23 free fermions in a floor plan of twelve rectangles

· · · · A B
· C D E F ·
G H I J K ·
L · · · · ·

The lettered columns are 1, 2, 2, 2, 2 and 2 wide, and the rows, from the top, 1, 2, 2 and 2 high. Spinless fermions fill the lowest 23 levels λₙ of the continuum −∇² in their union, which has hard walls. Bound each level and the total energy. What would spin change?

Bounds are rounded outwards (lower ones down, upper ones up). Gaps and percentages come from the printed bounds.

With area 40, the Li–Yau bound on the sum is 2π×23²/40 ≥ 83.09. Cutting the region into rectangles, and freeing each side that isn't entirely wall, lowers every level. A rectangle's levels are π² times the sum of (half-waves/length)² along x and y:

piece | size | hard on | levels/π²
A | 2×1 | left, top | (1/4)² + (1/2)² = 5/16; (3/4)² + (1/2)² = 13/16; too high: (5/4)² + (1/2)² = 29/16
B | 2×1 | right, bottom, top | too high: (1/4)² + 1 = 17/16
CDEHIJ | 6×4 | bottom, top | 0 + (1/4)² = 1/16; (1/6)² + (1/4)² = 13/144; (1/3)² + (1/4)² = 25/144; 0 + (1/2)² = 1/4; (1/6)² + (1/2)² = 5/18; (1/2)² + (1/4)² = 5/16; (1/3)² + (1/2)² = 13/36; (1/2)² + (1/2)² = 1/2; (2/3)² + (1/4)² = 73/144; 0 + (3/4)² = 9/16; (1/6)² + (3/4)² = 85/144; (1/3)² + (3/4)² = 97/144; (2/3)² + (1/2)² = 25/36; (5/6)² + (1/4)² = 109/144; (1/2)² + (3/4)² = 13/16; too high: (5/6)² + (1/2)² = 17/18
FK | 2×4 | right, bottom | (1/4)² + (1/8)² = 5/64; (1/4)² + (3/8)² = 13/64; (1/4)² + (5/8)² = 29/64; (3/4)² + (1/8)² = 37/64; (3/4)² + (3/8)² = 45/64; too high: (1/4)² + (7/8)² = 53/64
G | 1×2 | left, top | (1/2)² + (1/4)² = 5/16; (1/2)² + (3/4)² = 13/16; too high: (1/2)² + (5/4)² = 29/16
L | 1×2 | left, right, bottom | too high: 1 + (1/4)² = 17/16

Hard partitions raise every level:

piece | size | levels/π²
AB | 4×1 | (1/4)² + 1 = 17/16; too high: (1/2)² + 1 = 5/4
CDEFHIJK | 8×4 | (1/8)² + (1/4)² = 5/64; (1/4)² + (1/4)² = 1/8; (3/8)² + (1/4)² = 13/64; (1/8)² + (1/2)² = 17/64; (1/4)² + (1/2)² = 5/16; (1/2)² + (1/4)² = 5/16; (3/8)² + (1/2)² = 25/64; (5/8)² + (1/4)² = 29/64; (1/2)² + (1/2)² = 1/2; (1/8)² + (3/4)² = 37/64; (1/4)² + (3/4)² = 5/8; (3/4)² + (1/4)² = 5/8; (5/8)² + (1/2)² = 41/64; (3/8)² + (3/4)² = 45/64; (1/2)² + (3/4)² = 13/16; (3/4)² + (1/2)² = 13/16; (7/8)² + (1/4)² = 53/64; (5/8)² + (3/4)² = 61/64; (1/8)² + 1 = 65/64; (7/8)² + (1/2)² = 65/64; (1/4)² + 1 = 17/16; 1 + (1/4)² = 17/16; too high: (3/4)² + (3/4)² = 9/8
GL | 1×4 | 1 + (1/4)² = 17/16; too high: 1 + (1/2)² = 5/4

Crouzeix–Raviart levels μₙ on triangles of diameter at most h give 1/λₙ ≤ 1/μₙ + (0.1893h)² (Liu). This proves λ₂₅ ≥ 10.5, which lets the Lehmann–Goerisch method turn 24 piecewise polynomial Ritz functions into lower bounds. Level by level, there are four lower bounds and two upper ones:

n | ≥ cut | ≥ enclosing 11×7 box | ≥ Liu | ≥ Lehmann | ≤ Ritz | ≤ partitioned
1 | 0.61 | 0.28 | 0.75 | 0.7563 | 0.7564 | 0.78
2 | 0.77 | 0.52 | 1.17 | 1.1792 | 1.1793 | 1.24
3 | 0.89 | 0.88 | 1.87 | 1.8827 | 1.8828 | 2.01
4 | 1.71 | 0.93 | 2.50 | 2.5209 | 2.5210 | 2.63
5 | 2.00 | 1.13 | 2.84 | 2.8585 | 2.8586 | 3.09
6 | 2.46 | 1.50 | 2.86 | 2.8782 | 2.8783 | 3.09
7 | 2.74 | 1.53 | 3.53 | 3.5533 | 3.5534 | 3.86
8 | 3.08 | 1.89 | 3.89 | 3.9235 | 3.9236 | 4.48
9 | 3.08 | 2.11 | 4.55 | 4.5900 | 4.5901 | 4.94
10 | 3.08 | 2.13 | 4.85 | 4.9012 | 4.9013 | 5.71
11 | 3.56 | 2.24 | 5.40 | 5.4634 | 5.4635 | 6.17
12 | 4.47 | 2.54 | 5.74 | 5.8099 | 5.8100 | 6.17
13 | 4.93 | 2.84 | 6.15 | 6.2245 | 6.2246 | 6.33
14 | 5.00 | 3.11 | 6.18 | 6.2549 | 6.2550 | 6.94
15 | 5.55 | 3.13 | 6.71 | 6.7915 | 6.7917 | 8.02
16 | 5.70 | 3.30 | 7.05 | 7.1452 | 7.1454 | 8.02
17 | 5.82 | 3.54 | 7.91 | 8.0246 | 8.0249 | 8.18
18 | 6.64 | 3.74 | 8.05 | 8.1625 | 8.1629 | 9.41
19 | 6.85 | 3.85 | 8.15 | 8.2773 | 8.2776 | 10.03
20 | 6.93 | 3.95 | 9.09 | 9.2422 | 9.2434 | 10.03
21 | 7.47 | 4.19 | 9.45 | 9.6321 | 9.6336 | 10.49
22 | 8.01 | 4.52 | 9.72 | 9.9207 | 9.9230 | 10.49
23 | 8.01 | 4.74 | 9.87 | 10.0506 | 10.0540 | 10.49

Below, bracketing sums the cut and partitioned columns, and the finer Liu row and the last row sum theirs. The other rows are separate runs. Rows with a polynomial degree use Lehmann–Goerisch and Ritz, on meshes that are plain or graded towards the re-entrant corners. Liu's totals are compared with the last upper bound.

method | size | total ≥ | total ≤ | gap/upper | time
bracketing | 6 and 3 pieces | 99 | 143 | 31% | –
Liu, h = 0.71 | 492 edges | 108.7 | – | 16% | 0.1 s
Liu, h = 0.18 | 8304 edges | 128.2 | – | 1.4% | 2.0 s
degree 2 | 141 functions | no bound, as Ritz value 24 is 11.13 | 137.6 | – | 20 ms
degree 3 | 343 functions | 120 | 131 | 8.4% | 70 ms
degree 3, graded | 751 functions | 123.2 | 130.6 | 5.7% | 0.1 s
degree 5, graded | 3331 functions | 130.043 | 130.055 | 0.0092% | 0.4 s

With spin ½, the 23 particles can share orbitals.

up, down | lower | upper | share of the polarized energy
22, 1 | 120.74 | 120.76 | 93%
21, 2 | 112.00 | 112.02 | 86%
20, 3 | 104.25 | 104.27 | 80%
19, 4 | 97.536 | 97.540 | 75%
18, 5 | 92.117 | 92.121 | 71%
17, 6 | 86.833 | 86.837 | 67%
16, 7 | 82.362 | 82.365 | 63%
15, 8 | 79.140 | 79.143 | 61%
14, 9 | 76.939 | 76.942 | 59%
13, 10 | 75.585 | 75.588 | 58%
12, 11 | 74.824 | 74.827 | 58%